Consistent marginals for the spin-3/2 Heisenberg chain with single-ion anisotropy

Each site n ∈ ℤ has a spin Sₙ of length 3/2 (ħ = 1), and

H = Σₙ [Sₙ·Sₙ₊₁ − 0.25 (Sᶻₙ)²].

Bound the ground-state energy per site, e, by requiring a cluster's density matrix to look translation invariant.

Gaps and percentages come from the printed, rounded numbers, unless stated otherwise.

On S₁…S₄, sharing each term equally among its copies gives

K = (1/3) (S₁·S₂ + S₂·S₃ + S₃·S₄) − (1/16) [(Sᶻ₁)² + (Sᶻ₂)² + (Sᶻ₃)² + (Sᶻ₄)²],

whose translates add up to H. The lowest sectors of K begin at −3.4211 for total Sᶻ = 0 (44 states), −3.172 for ±1 (40) and −2.808 for ±2 (31). So e ≥ −3.4211 (bounds are verified and rounded outwards). Averaged over translations, the true state has the same reduced density matrix (marginal) on S₁S₂S₃ and S₂S₃S₄, and minimizing ⟨K⟩ under that condition raises the bound to −3.3559. To see what matters, each row below requires one more operator to have the same mean on all its copies in the cluster. Each was picked for its gain and simplicity, from up to 13 tried at that step.

operator | copies' means in the previous optimal density matrix | e ≥ | part of the full gain so far | lost if only this row is dropped (from unrounded values)
SᶻₙSᶻₙ₊₁ | −1.53, −1.30, −1.53 | −3.3650 | 86% | under 0.1%
Sₙ·Sₙ₊₁ | −3.03, −2.85, −3.03 | −3.3577 | 97% | 8%
(Sᶻₙ)² | 1.619, 1.600, 1.600, 1.619 | −3.3559 | 100% | 3%

The multipliers of these conditions add terms that cancel between translates. Rounded, they give the certificate

K′ = 0.25 S₁·S₂ + 0.5 S₂·S₃ + 0.25 S₃·S₄ + 0.05 (Sᶻ₁)² − 0.15 (Sᶻ₂)² − 0.15 (Sᶻ₃)² + 0.05 Sᶻ₁Sᶻ₂ − 0.05 Sᶻ₃Sᶻ₄.

The lowest sectors of K′ begin at −3.3562 for total Sᶻ = 0, −3.226 for ±1 and −2.960 for ±2. So e ≥ −3.3562. The last row's −3.3559 uses the multipliers before rounding, in a separate certificate.

Matrix-product states of bond dimension χ give e ≤ −3.198 (χ = 2), −3.239 (χ = 4) and −3.244 (χ = 8 to 32). The best product state found has −2.812, so the correlation energy is about 0.432. The table's three lower bounds impose no condition, equal means for the terms of H, and equal marginals. The gap from the third to −3.244 is given relative to the correlation energy.

cluster | states | no condition | terms of H | marginals | gap | time
S₁S₂ | 16 | −4.084 | −4.084 | −4.084 | 194% | 0.3 s
S₁S₂S₃ | 64 | −3.431 | −3.363 | −3.361 | 27% | 0.1 s
S₁…S₄ | 256 | −3.4211 | −3.3559 | −3.3559 | 26% | 0.2 s

Hence −3.3559 ≤ e ≤ −3.244. The lower bound comes from the marginals on S₁…S₄, by a separate certificate that is not printed. On S₁…S₄, operators outside H add nothing to the digits of −3.3559.

uncertified mean | optimum on 4 spins | trial state
Sₙ·Sₙ₊₁ | −2.957 | −2.780
(Sᶻₙ)² | 1.595 | 1.860
SᶻₙSᶻₙ₊₁ | −1.421 | −1.745

The optimum has entropy under 0.01 bits on S₁…S₄ but 1.91 on S₁S₂S₃, a drop that no translation-invariant state can have.

With coefficient g on O = (Sᶻₙ)², equal marginals within S₁…S₄ and freshly optimized trial states with χ ≤ 16 give:

g | e ≥ | e ≤ | product state | gap | ⟨O⟩ at the optimum | in the trial state
−0.125 | −3.168 | −3.020 | −2.531 | 30% | 1.424 | 1.708
−0.25 | −3.3559 | −3.244 | −2.812 | 26% | 1.595 | 1.860
−0.375 | −3.565 | −3.482 | −3.094 | 21% | 1.741 | 1.946
−0.5 | −3.790 | −3.729 | −3.375 | 17% | 1.855 | 2.003
−0.75 | −4.274 | −4.240 | −3.938 | 11% | 2.001 | 2.075